A strict-correlation bound on the ground state of three electrons hopping on 8 sites of a triangular lattice

A finite lattice model has three spin-polarized electrons, at most one per site. Along two unit vectors at 60°, the sites are A (1,0), B (2,0), C (3,0), D (1,1), E (2,1), F (1,2), G (2,2), H (0,3):

  A B C
   D E
    F G
   H

The softened Coulomb pair energy 200/√(r² + 1) is rounded to w = 141, 100, 89, 71, 63 at squared distances r² = 1, 3, 4, 7, 9. A trap 14r² around E gives the rounded site energies v = A 42, B 14, C 14, D 14, E 0, F 14, G 14, H 56. With n_i counting the particles on site i, the Hamiltonian is Ĥ = T + Σ v_i n_i + W, where W is the total repulsion and T hops with amplitude −t = −20 along the bonds AB, AD, BC, BD, BE, CE, DE, DF, EF, EG, FG, FH. E₀ is its lowest eigenvalue.

Bounds are rounded outwards (lower ones down, upper ones up). Gaps come from the printed numbers.

The pair energies are
    B   C   D   E   F   G   H
A 141  89 141 100  89  71  71
B     141 141 141 100  89  71
C         100 141  89 100  63
D             141 141 100 100
E                 141 141  89
F                     141 141
G                         100

Upper bounds. Without hopping, the best configuration (list of occupied sites) is ACG, with repulsion 89 + 71 + 100 = 260 and site energy 70, so E₀ ≤ 330. A trial vector from diagonalizing 56 states gives E₀ ≤ 256.51, with ⟨n⟩ = A 0.59, B 0.22, C 0.78, D 0.27, E 0.18, F 0.38, G 0.36, H 0.23 (rounding makes them total 3.01). Gaps are relative to the 73.49 that hopping gains.

Lower bounds. For any potential u, Ĥ = (T + Σ (v_i + u_i) n_i) + (W − Σ u_i n_i). The first part describes free fermions, and is at least the sum of its lowest filled levels, which are rounded down here. The second is classical, and is at least its minimum over the 56 configurations.
1. Take u = 0. The filled levels sum to −58.49 − 10.23 + 4.22 = −64.50. The classical minimum is 223, at ACH. So E₀ ≥ 158.50 (gap 133%).
2. Take u = −v, which leaves bare hopping. The filled levels sum to −69.68 − 29.26 − 14.01 = −112.95. The classical minimum is 260 + 70 = 330, at ACG. So E₀ ≥ 217.05 (gap 54%).
3. Take the mean field of the trial occupations, Σ_{j≠i} w_ij ⟨n_j⟩, rounded and shifted: u = (12, 123, 0, 110, 143, 71, 48, 19). The filled levels sum to 4.82 + 34.93 + 45.50 = 85.25. The classical minimum is 301 − 285 = 16, at BEH. So E₀ ≥ 101.25 (gap 211%).
4. Maximize over u, which is Kohn–Sham theory with the strictly correlated functional, and round: u = (29, 70, 40, 70, 89, 56, 48, 0). The filled levels sum to 7.13 + 37.50 + 52.93 = 97.56. The classical minimum is 267 − 125 = 142, at ACF (tied with AEH, BDG, BEH, BGH and CDG). So E₀ ≥ 239.56 (gap 23%).

Before u is rounded, mixtures of the free ground states and of the classical minima share one density, A 0.47, B 0.29, C 0.64, D 0.30, E 0.24, F 0.40, G 0.36, H 0.30 (uncertified). The determinant of the filled levels is itself a trial state, with energy at most 262.3. The gap of 16.95 has two sources: the trial vector lies 3.63 above step 4's sum of levels and 13.32 above its classical minimum. Eight of the vector's likeliest configurations are
configuration | repulsion W | Σu | W − Σu above its minimum | probability
ACF | 89 + 89 + 89 = 267 | 125 | 0 | 0.181
ACG | 89 + 71 + 100 = 260 | 117 | 1 | 0.141
CDG | 100 + 100 + 100 = 300 | 158 | 0 | 0.087
ACH | 89 + 71 + 63 = 223 | 69 | 12 | 0.074
CDF | 100 + 89 + 141 = 330 | 166 | 22 | 0.063
BCF | 141 + 100 + 89 = 330 | 166 | 22 | 0.048
CDH | 100 + 63 + 100 = 263 | 110 | 11 | 0.043
BCG | 141 + 89 + 100 = 330 | 158 | 30 | 0.035

Changing the hopping, with u optimized anew and each gap relative to that hopping's gain:
t | E₀ ≥, with u = 0 | E₀ ≥, best u | E₀ ≤ | gap
3 | 241.7 | 325.02 | 327.00 | 66%
8 | 220.3 | 302.59 | 311.83 | 51%
20 | 158.5 | 239.56 | 256.51 | 23%
30 | 104.2 | 184.73 | 204.31 | 16%
80 | −174.1 | −93.94 | −71.50 | 5.6%
300 | −1414.0 | −1333.54 | −1310.47 | 1.4%